Lehmann's and Ritz's bounds from two functions for a particle on the 4-sphere

(a) A particle on the unit 4-sphere has H = −∇² + V with V = (1/4) cos θ + (1/2) cos³θ (ħ²/2m = 1), where θ is the angle from a pole. E₀ < E₁ < … are its levels among functions of θ alone. Enclose E₀ and E₁ with 2 × 2 matrices.
(b) As in (a), with V = (1/4) cos θ + 2 cos³θ.
(c) As in (a), with V = (1/4) cos θ + 4 cos³θ.

Bounds, including those on roots, are rounded outwards (lower ones down, upper ones up). Percentage gaps come from the rounded numbers as printed.

(a) Here ∇²ψ = ψ″ + 3ψ′ cot θ, with weight sin³θ. With c = cos θ ∈ [−1, 1], V = c³/2 + c/4.

Without V, level n is n(n + 3). Since
  V + 3/4 = c³/2 + c/4 + 3/4 = (c + 1)[(1/2)(c − 1/2)² + 5/8] ≥ 0
min–max gives E₂ ≥ 10 − 3/4 = 37/4.

Put K = H − 37/4, and take χ₁ = 1 and χ₂ = c. Then Kχ₁ = c³/2 + c/4 − 37/4 and Kχ₂ = c⁴/2 + c²/4 − 21c/4. Averaging over the normalized measure, ⟨cⁿ⁺²⟩/⟨cⁿ⟩ = (n + 1)/(n + 5) and odd moments vanish, so ⟨c²⟩ = 1/5, ⟨c⁴⟩ = 3/35, ⟨c⁶⟩ = 1/21 and ⟨c⁸⟩ = 1/33. Then
  A₁₁ = (χ₁, Kχ₁) = ⟨c³/2 + c/4 − 37/4⟩ = −37/4
  A₁₂ = (χ₁, Kχ₂) = ⟨c⁴/2 + c²/4 − 21c/4⟩ = 3/70 + 1/20 = 13/140
  A₂₂ = (χ₂, Kχ₂) = ⟨c⁵/2 + c³/4 − 21c²/4⟩ = −21/20
  B₁₁ = (Kχ₁, Kχ₁) = ⟨c⁶/4 + c⁴/4 − 37c³/4 + c²/16 − 37c/8 + 1369/16⟩ = 1/84 + 3/140 + 1/80 + 1369/16 = 10273/120
  B₁₂ = (Kχ₁, Kχ₂) = ⟨c⁷/4 + c⁵/4 − 29c⁴/4 + c³/16 − 29c²/8 + 777c/16⟩ = −87/140 − 29/40 = −377/280
  B₂₂ = (Kχ₂, Kχ₂) = ⟨c⁸/4 + c⁶/4 − 21c⁵/4 + c⁴/16 − 21c³/8 + 441c²/16⟩ = 1/132 + 1/84 + 3/560 + 441/80 = 3411/616
and the overlaps are S = [[1, 0], [0, 1/5]]. A is negative definite, with determinant 47549/4900.

Write E = 37/4 − s. Ritz's det(A + sS) = 0 is 980s² − 14210s + 47549 = 0, with roots of at least 9.26074 and 5.23925. Lehmann's det(B + sA) = 0 is 1046078s² − 15184608s + 50906327 = 0, with roots of at most 9.26107 and 5.25469. The latter is Ritz's method for 1/K on the vectors Kχ, and gives lower bounds on E₀ and E₁, since K has no third negative level.

So −0.01107 ≤ E₀ ≤ −0.01074 and 3.99531 ≤ E₁ ≤ 4.01075, gaps of 0.0082% and 0.39% of the numerical spacing. The uncertified numerical values are −0.010924 and 3.997679.

(b) With c = cos θ ∈ [−1, 1], V = 2c³ + c/4.

Without V, level n is n(n + 3). Since
  V + 9/4 = 2c³ + c/4 + 9/4 = (c + 1)[2(c − 1/2)² + 7/4] ≥ 0
min–max gives E₂ ≥ 10 − 9/4 = 31/4.

Put K = H − 31/4, and take χ₁ = 1 and χ₂ = c. Then Kχ₁ = 2c³ + c/4 − 31/4 and Kχ₂ = 2c⁴ + c²/4 − 15c/4. Averaging over the normalized measure, ⟨cⁿ⁺²⟩/⟨cⁿ⟩ = (n + 1)/(n + 5) and odd moments vanish, so ⟨c²⟩ = 1/5, ⟨c⁴⟩ = 3/35, ⟨c⁶⟩ = 1/21 and ⟨c⁸⟩ = 1/33. Then
  A₁₁ = (χ₁, Kχ₁) = ⟨2c³ + c/4 − 31/4⟩ = −31/4
  A₁₂ = (χ₁, Kχ₂) = ⟨2c⁴ + c²/4 − 15c/4⟩ = 6/35 + 1/20 = 31/140
  A₂₂ = (χ₂, Kχ₂) = ⟨2c⁵ + c³/4 − 15c²/4⟩ = −3/4
  B₁₁ = (Kχ₁, Kχ₁) = ⟨4c⁶ + c⁴ − 31c³ + c²/16 − 31c/8 + 961/16⟩ = 4/21 + 3/35 + 1/80 + 961/16 = 10139/168
  B₁₂ = (Kχ₁, Kχ₂) = ⟨4c⁷ + c⁵ − 23c⁴ + c³/16 − 23c²/8 + 465c/16⟩ = −69/35 − 23/40 = −713/280
  B₂₂ = (Kχ₂, Kχ₂) = ⟨4c⁸ + c⁶ − 15c⁵ + c⁴/16 − 15c³/8 + 225c²/16⟩ = 4/33 + 1/21 + 3/560 + 45/16 = 9199/3080
and the overlaps are S = [[1, 0], [0, 1/5]]. A is negative definite, with determinant 28241/4900.

Write E = 31/4 − s. Ritz's det(A + sS) = 0 is 980s² − 11270s + 28241 = 0, with roots of at least 7.8103 and 3.6896. Lehmann's det(B + sA) = 0 is 1863906s² − 21759168s + 56195891 = 0, with roots of at most 7.8171 and 3.8569.

So −0.0671 ≤ E₀ ≤ −0.0603 and 3.8931 ≤ E₁ ≤ 4.0604, gaps of 0.17% and 4.2% of the numerical spacing. The uncertified numerical values are −0.06383 and 3.96416.

(c) With c = cos θ ∈ [−1, 1], V = 4c³ + c/4.

Without V, level n is n(n + 3). Since
  V + 17/4 = 4c³ + c/4 + 17/4 = (c + 1)[4(c − 1/2)² + 13/4] ≥ 0
min–max gives E₂ ≥ 10 − 17/4 = 23/4.

Put K = H − 23/4, and take χ₁ = 1 and χ₂ = c. Then Kχ₁ = 4c³ + c/4 − 23/4 and Kχ₂ = 4c⁴ + c²/4 − 7c/4. Averaging over the normalized measure, ⟨cⁿ⁺²⟩/⟨cⁿ⟩ = (n + 1)/(n + 5) and odd moments vanish, so ⟨c²⟩ = 1/5, ⟨c⁴⟩ = 3/35, ⟨c⁶⟩ = 1/21 and ⟨c⁸⟩ = 1/33. Then
  A₁₁ = (χ₁, Kχ₁) = ⟨4c³ + c/4 − 23/4⟩ = −23/4
  A₁₂ = (χ₁, Kχ₂) = ⟨4c⁴ + c²/4 − 7c/4⟩ = 12/35 + 1/20 = 11/28
  A₂₂ = (χ₂, Kχ₂) = ⟨4c⁵ + c³/4 − 7c²/4⟩ = −7/20
  B₁₁ = (Kχ₁, Kχ₁) = ⟨16c⁶ + 2c⁴ − 46c³ + c²/16 − 23c/8 + 529/16⟩ = 16/21 + 6/35 + 1/80 + 529/16 = 4081/120
  B₁₂ = (Kχ₁, Kχ₂) = ⟨16c⁷ + 2c⁵ − 30c⁴ + c³/16 − 15c²/8 + 161c/16⟩ = −18/7 − 3/8 = −165/56
  B₂₂ = (Kχ₂, Kχ₂) = ⟨16c⁸ + 2c⁶ − 14c⁵ + c⁴/16 − 7c³/8 + 49c²/16⟩ = 16/33 + 2/21 + 3/560 + 49/80 = 11069/9240
and the overlaps are S = [[1, 0], [0, 1/5]]. A is negative definite, with determinant 1821/980.

Write E = 23/4 − s. Ritz's det(A + sS) = 0 is 196s² − 1470s + 1821 = 0, with roots of at least 5.934 and 1.565. Lehmann's det(B + sA) = 0 is 1802790s² − 15985056s + 31103281 = 0, with roots of at most 5.984 and 2.884.

So −0.234 ≤ E₀ ≤ −0.184 and 2.866 ≤ E₁ ≤ 4.185, gaps of 1.2% and 32% of the numerical spacing. The uncertified numerical values are −0.2049 and 3.8675.